Weighted Anderson clusters for a spin-(3/2, ½, 1) Heisenberg strip with three sites, two triangles and one pendant spin per cell

Each cell n ∈ ℤ has spins aₙ, bₙ and cₙ of lengths 3/2, ½ and 1 (ħ = 1), and

H = Σₙ [−aₙ·bₙ − aₙ·cₙ − cₙ·aₙ₊₁ + 0.75 aₙ·aₙ₊₁ − cₙ·cₙ₊₁].

Bound the ground-state energy per cell, e, by sharing each coupling among its copies in a finite cluster, equally and then optimally.

Gaps come from the printed, rounded bounds.

If the translates of K add up to H, then e is at least K's lowest level. All bounds are verified and rounded outwards. On the consecutive sites c₁, a₂, b₂, c₂, a₃ (written c₁…a₃), equal shares give

K = −a₂·b₂ − a₂·c₂ − (1/2) (c₁·a₂ + c₂·a₃) + (3/4) a₂·a₃ − c₁·c₂.

The lowest sectors of K begin at −4.353 for total spin 3/2 (15 multiplets), −5.4984 for 5/2 (14), −5.167 for 7/2 (9) and −4.402 for 9/2 (4). So e ≥ −5.499.

The lowest multiplet has ⟨c₁·a₂⟩ = 1.39 and ⟨c₂·a₃⟩ = −1.26. To first order, moving part of a negative coupling to a copy with a lower mean raises the level. Optimizing and rounding gives

K = −a₂·b₂ − a₂·c₂ − c₂·a₃ + 0.75 a₂·a₃ − c₁·c₂.

The lowest sectors of K begin at −4.228 for total spin 3/2, −4.649 for 5/2, −4.701 for 7/2 and −4.211 for 9/2. So e ≥ −4.701. This cluster's −4.699 in the table below uses the shares before rounding.

Matrix-product states of bond dimension χ give e ≤ −4.317 (χ = 2), −4.348 (χ = 4), −4.360 (χ = 8), −4.362 (χ = 16) and −4.363 (χ = 32 to 48). For 7 of the 11 clusters tried, picked by their results, the table has the lower bound with equal shares, that level's total spin, and the bound with optimized shares. A gap is the distance to −4.363 as a fraction of |e| ≈ 4.363.

cluster | spins | states | equal shares | total spin | gap | optimized | gap | time
c₁…a₃ | 5 | 288 | −5.499 | 5/2 | 26% | −4.699 | 7.7% | 0.04 s
a₁…c₂ | 6 | 576 | −5.473 | 2 | 25% | −4.671 | 7.1% | 0.08 s
b₁…b₃ | 7 | 1152 | −5.473 | degenerate | 25% | −4.671 | 7.1% | 0.1 s
c₁…c₃ | 7 | 1728 | −5.180 | 3 | 19% | −4.670 | 7.0% | 0.2 s
a₁…a₃ | 7 | 2304 | −4.513 | 9/2 | 3.4% | −4.507 | 3.3% | 0.2 s
c₁…a₄ | 8 | 6912 | −4.813 | 9/2 | 10% | −4.502 | 3.2% | 0.9 s
a₁…c₃ | 9 | 13824 | −4.808 | 5 | 10% | −4.488 | 2.9% | 1 s

So −4.488 ≤ e ≤ −4.363. The lower bound comes from the row a₁…c₃, by a separate certificate that is not printed. The cluster b₁…b₃, which cuts a₁·b₁, a₁·c₁, a₁·a₂, c₀·c₁ on the left and a₃·c₃, a₃·a₄, c₂·c₃ on the right, leaves an optimized gap of 0.308, which is 2.1 times the 0.144 of a₁…a₃, which cuts c₀·a₁, a₀·a₁, c₀·c₁ on the left and a₃·b₃, a₃·c₃, a₃·a₄, c₂·c₃ on the right. On a₁…a₃ optimizing gains 0.006. With the rest kept equal, reweighting aₙ·bₙ, aₙ·cₙ and cₙ·aₙ₊₁ alone recovers 97% of the unrounded gain; aₙ·aₙ₊₁ alone, 16% (separate gains need not add up).

On a₁…c₃, the rounded shares below, listed from left to right, prove e ≥ −4.489. This cluster's −4.488 in the table above uses the shares before rounding. At the optimum, some state of the lowest level gives all copies of a term one mean. The means are uncertified.

term | copies' means at equal shares | new shares | common mean at the optimum | trial state
aₙ·bₙ | 0.73, 0.69, 0.74 | −0.23, −0.54, −0.23 | 0.727 | 0.734
aₙ·cₙ | 0.33, −0.25, 1.38 | −0.48, −0.52, 0 | 0.495 | 0.577
cₙ·aₙ₊₁ | 0.27, 1.09 | −0.51, −0.49 | 0.494 | 0.577
aₙ·aₙ₊₁ | −2.92, −2.35 | 0.37, 0.38 | −2.373 | −1.990
cₙ·cₙ₊₁ | 0.94, 0.94 | −0.89, −0.11 | 0.992 | 0.982

With coupling J on aₙ·bₙ, aₙ·cₙ, cₙ·aₙ₊₁ and cₙ·cₙ₊₁, the cluster c₁…a₃ has these rounded best shares. The upper bounds use χ ≤ 16.

J | equal-share bound | shares of cₙ·aₙ₊₁ | e ≥ | e ≤
−0.25 | −3.305 | 0, −0.25 | −3.141 | −2.549
−0.5 | −3.997 | 0, −0.5 | −3.593 | −3.078
−1.5 | −7.045 | 0, −1.5 | −6.183 | −5.959
−2 | −8.715 | 0, −2 | −8.032 | −7.894